Grand potential of free fermions on the prismatic pentagonal lattice at T = 1/4

The infinite prismatic pentagonal lattice has sites A, B and C in each cell (r₁,r₂). The bonds are A–B, A–B(−1,0), A–C(0,−1), B–C, C–C(1,0) and their translates, where a bare letter means cell 0. Spinless fermions hop with the one-particle matrix h, whose elements are −1 on every bond, with site energies −1 measured from the chemical potential. With Boltzmann's constant 1, bound W = −1/2 − T ln 2 − Ω, where Ω is the grand potential per site.

Bounds are rounded outwards (lower ones down, upper ones up), and the gaps between them come from the printed numbers.

Over h's eigenvalues ε, Ω = ⟨ε⟩/2 − T⟨ln 2cosh(ε/2T)⟩. So W is the mean of g(x) = (1/4) ln cosh(2√x) over the spectrum of x = h². As a sum of T ln(1 + x/ν²) over Matsubara frequencies ν, g has derivatives of alternating sign. The absolute entries of h map the site weights (2, 2, 3) to (9, 9, 13), at most 9/2 times as much, so x ≤ 81/4.

Summing the squares in a row of hᵏ gives the diagonal of h²ᵏ.
At A and B, h²: 4×1² = 4; h⁴: 4² + 3×2² + 7×1² = 35; h⁶: 10² + 9² + 2×8² + 6×4² + 3² + 12×1² = 426; h⁸: 35² + 30² + 2×26² + 2×19² + 2×18² + 2×17² + 14² + 6×6² + 6×5² + 3×2² + 14×1² = 6013.
At C, h²: 5×1² = 5; h⁴: 5² + 4×2² + 10×1² = 51; h⁶: 13² + 2×10² + 2×9² + 8×4² + 2×3² + 14×1² = 691; h⁸: 51² + 2×34² + 2×30² + 4×19² + 4×18² + 2×16² + 8×6² + 4×5² + 2×4² + 4×2² + 14×1² = 10415.

For k = 0, 1, …, the moments mₖ = ⟨xᵏ⟩ begin 1, 13/3, 121/3, 1543/3, 22441/3, 349183/3, 5663011/3, 31492771. The means of (81/4 − x)xᵏ begin 191/12, 569/12, 3629/12, 35219/12, 420989/12, 5631779/12.

A Gauss, Radau or Lobatto rule replaces the spectrum by a few weighted nodes with the same moments up to order K, fixing none, one or both ends of x's range as nodes. The others are the roots of a polynomial that is orthogonal under the weight which vanishes at those ends. The rule integrates a Hermite interpolant of g, whose remainder has one sign, so rules with a node at 0 give lower bounds and the others upper bounds.
K = 1: Lobatto gives (191/243) g(0) + (52/243) g(81/4), so W ≥ 0.444.
   Gauss gives g(13/3), so W ≤ 0.868.
K = 2: Radau gives (194/363) g(0) + (169/363) g(121/13), so W ≥ 0.629.
   Radau gives 0.9216 g(569/191) + 0.07841 g(81/4) ≈ 0.636 + 0.163, so W ≤ 0.799.
K = 3: Lobatto gives 0.4189 g(0) + 0.53594 g(3629/569) + 0.04520 g(81/4) ≈ 0 + 0.5839 + 0.0939, so W ≥ 0.677.
   Gauss, from the roots of 97x² − 1528x + 2709, gives 0.8033 g(2.036) + 0.1967 g(13.72) ≈ 0.435 + 0.330, so W ≤ 0.765.
K = 4: Radau, from the roots of 301x² − 5835x + 18584, gives 0.2927 g(0) + 0.5759 g(4.018) + 0.1314 g(15.37) ≈ 0 + 0.477 + 0.235, so W ≥ 0.712.
   Radau, from the roots of 20521x² − 258996x + 381665, gives 0.73941 g(1.7036) + 0.23609 g(10.917) + 0.02450 g(81/4) ≈ 0.3554 + 0.3491 + 0.0509, so W ≤ 0.756.
K = 5: Lobatto, from the roots of 228999x² − 3724433x + 9579704, gives 0.23264 g(0) + 0.58875 g(3.203) + 0.16264 g(13.06) + 0.015969 g(81/4) ≈ 0 + 0.4249 + 0.2657 + 0.0332, so W ≥ 0.723.
   Gauss, from the roots of 24477x³ − 626815x² + 3910648x − 4253940, gives 0.6500 g(1.374) + 0.2637 g(7.605) + 0.08626 g(16.63) ≈ 0.270 + 0.318 + 0.161, so W ≤ 0.749.

Gaps are relative to the last row's midpoint, W ≈ 0.741, and some odd K are skipped.
K | W ≥ | W ≤ | gap/W
6 | 0.732 | 0.747 | 2.0%
7 | 0.7354 | 0.7440 | 1.2%
8 | 0.7378 | 0.7430 | 0.70%
10 | 0.7396 | 0.7417 | 0.28%
12 | 0.74032 | 0.74116 | 0.11%
14 | 0.74057 | 0.74094 | 0.050%
16 | 0.74067 | 0.74084 | 0.023%
18 | 0.740720 | 0.740789 | 0.0093%
20 | 0.740740 | 0.740771 | 0.0042%
These rules and 20 exact moments took 0.2 s. The high-temperature series begins 13/6 − 121/9 + 24688/135 − 3051976/945 ≈ −3058, with growing terms. At K = 8, knowing only x ≤ 81/2 gives W ≤ 0.7436, and having no ceiling W ≤ 0.7440, which multiply the gap by 1.1 and 1.2.

Now reverse the hopping's sign on the bond A–B and its translates.
At A and B, h²: 4×1² = 4; h⁴: 4² + 3×2² + 7×1² = 35; h⁶: 10² + 9² + 2×8² + 3² + 6×2² + 12×1² = 354.
At C, h²: 5×1² = 5; h⁴: 5² + 4×2² + 10×1² = 51; h⁶: 13² + 2×10² + 2×9² + 2×3² + 8×2² + 14×1² = 595.
The moments become 1, 13/3, 121/3, 1303/3, 14825/3, 174223/3, …, first differing at m₃. With the same K for both models, it takes K = 5 to prove that this raises Ω, by W ≤ 0.705 against the old bound, W ≥ 0.723.